Lower bounds from smaller clusters, for t π⁺ d̄ p̄

Four point charges move in continuous three-dimensional space, with H = Σ pᵢ²/2mᵢ + Σᵢ<ⱼ qᵢqⱼ/rᵢⱼ and ħ = 1. Particles 1 to 4 are t, d̄, p̄, π⁺, with charges +1, −1, −1, +1 and masses 26.58, 17.75, 8.88, 1.321 in muon masses, so that energies are in muonic hartree. Only Coulomb forces act, and nothing decays. E is the bottom of the spectrum, at zero total momentum. Labels such as 12 name groups of particles. Bound E by splitting H.

Bounds are rounded outwards (lower ones down, upper ones up), with the hydrogen molecules' inverse masses rounded down. Gaps, and percentages of them, come from the printed numbers.

If H is split into pieces, E is at least the sum of their ground energies. An attraction −g/r with kinetic energy νk²/2, where the momentum k is conjugate to the separation, has the ground energy −g²/(2ν). An isolated pair has ν = 1/mᵢ + 1/mⱼ:
attracting pairs | g | ν | energy alone
12 | 1 | 1/26.58 + 1/17.75 | −5.321
13 | 1 | 1/26.58 + 1/8.88 | −3.328
24 | 1 | 1/17.75 + 1/1.321 | −0.6147
34 | 1 | 1/8.88 + 1/1.321 | −0.5750

Drop the repulsions (14, 23) and divide each particle's kinetic energy equally among its attractions. Rounded down, the pairs get ν₁₂ = 0.04698; ν₁₃ = 0.07511; ν₂₄ = 0.4066; ν₃₄ = 0.4348, so E ≥ −½[1/0.04698 + 1/0.07511 + 1/0.4066 + 1/0.4348] ≥ −19.680. Better, particle 1 gives all to 12; 2 gives all to 12; 3 gives all to 13; 4 gives 0.5 to 24 and 0.5 to 34. Then ν₁₂ = 0.09396; ν₁₃ = 0.1126; ν₂₄ = ν₃₄ = 0.3785, and E ≥ −½[1/0.09396 + 1/0.1126 + 2 × 1/0.3785] ≥ −12.404.

At zero total momentum p₁ can be eliminated, and any combination Σcₙpₙ with cⱼ − cᵢ = 1 (and c₁ = 0) is conjugate to the separation of i and j. A semidefinite program picks
k₁₂ = p₂ + 0.252p₃ + 0.438p₄, ν₁₂ = 0.0919
k₁₃ = 0.106p₂ + p₃ + 0.328p₄, ν₁₃ = 0.1416
k₂₄ = −0.027p₂ + 0.025p₃ + 0.973p₄, ν₂₄ = 0.418
k₃₄ = 0.009p₂ − 0.074p₃ + 0.926p₄, ν₃₄ = 0.425
To three decimals, Σνk² is 0.094p₂² + 0.15p₃² + 0.793p₄² + 0.075p₂·p₃ + 0.075p₂·p₄ + 0.075p₃·p₄, and twice the kinetic energy is 0.094p₂² + 0.15p₃² + 0.795p₄² + 0.075p₂·p₃ + 0.075p₂·p₄ + 0.075p₃·p₄. Unrounded, the latter minus the former is positive semidefinite. So E ≥ −½[1/0.0919 + 1/0.1416 + 1/0.418 + 1/0.425] ≥ −11.345.

A triple can also keep part of a repulsion. Each takes a positive part of the kinetic form, which fixes its three ν (rounded here, with their shares of the isolated values; the rest of each is spent in triples that lack that pair). Its energy is at least inf (hφ)/φ for its Hamiltonian h and any φ > 0 (Barta). Here log φ is a polynomial of 255 terms in compactified distances, and Bernstein expansions verify the infimum. With optimized shares:
123: potential −0.66/r₁₂ − 0.93/r₁₃ + 0.91/r₂₃, with ν₁₂ = 0.06167 (66%), ν₁₃ = 0.12226 (81%), ν₂₃ = 0.09331 (55%). Its pair 13 alone would have −3.537, and the triple is above −3.5699.
124: potential −0.34/r₁₂ − 0.89/r₂₄ + 0.86/r₁₄, with ν₁₂ = 0.03221 (34%), ν₂₄ = 0.21998 (27%), ν₁₄ = 0.10737 (14%). Its pair 24 alone would have −1.800, and the triple is above −1.8184.
134: potential −0.07/r₁₃ − 0.46/r₃₄ + 0.14/r₁₄, with ν₁₃ = 0.02186 (15%), ν₃₄ = 0.33810 (39%), ν₁₄ = 0.21798 (27%). Its pair 34 alone would have −0.3129, and the triple is above −0.3187.
234: potential −0.11/r₂₄ − 0.54/r₃₄ + 0.09/r₂₃, with ν₂₄ = 0.3473 (43%), ν₃₄ = 0.4297 (49%), ν₂₃ = 0.0044 (2.6%). Its pair 34 alone would have −0.3393, and the triple is above −0.3532.
So E ≥ −3.5699 − 1.8184 − 0.3187 − 0.3532 ≥ −6.061.

Alternatively, keep all six forces. At each distance R of its nuclei, a hydrogen molecule's electrons lie above the clamped curve W(R), which includes 1/R and is bounded below separately. Let −ε(s) be the resulting lower bound on the nuclear motion sk²/2 + W, so that ε(0) = 1.1746. Let 2 and 3 play the molecule's electrons, with an inverse mass of at least a = 0.05633, and keep only the relative motion of 1 and 4, whose inverse masses, rounded down, add up to ν = 0.79462. Scaling gives s = ν/a ≥ 14, and E ≥ −ε/a = −1.0118/0.05633 ≥ −17.963. Better, give a share θ of the whole potential to this molecule, with a = 0.05633, and the rest to a second, of opposite charges, in which 1 and 4 play the electrons, with inverse mass b = 0.03762. What is left lets the nuclei vibrate with s = (0.79462 − 2b)/a ≥ 12 and (0.16893 − 2a)/b ≥ 1.4. So E ≥ −1.0118θ²/a − 1.0118(1 − θ)²/b, whose maximum, near θ = 0.600, is at least −10.770. The value ε = 1.0118 isn't set by the well, but is all that is proved about W beyond R = 170.

From above, the separately calculated fragments 12 + 34 give E ≤ −5.896, which 200 correlated Gaussians don't improve. Relative to that energy:
pieces | E ≥ | gap | seconds
pairs, equal shares | −19.680 | 234% | –
pairs, tuned shares | −12.404 | 110% | –
pairs, mixed momenta | −11.345 | 92% | 0.05
triples | −6.061 | 2.8% | 160
one hydrogen molecule | −17.963 | 205% | –
two hydrogen molecules | −10.770 | 83% | –
Thus −6.061 ≤ E ≤ −5.896, from the row for triples. Triples close 97% of the gap that pairs leave.

The rest is uncertified. The triples' own trial energies add up to −6.001, so up to about 36% of their gap comes from bounding them, and the rest from the splitting. With the repulsions dropped, the best triples would give about −11.2. The last column is the loss, relative to |E|, of the best splitting without that triple and its copies.
triple | loss without it
123 | 51%
124 | 12%
134 | 0.86%
234 | 0.94%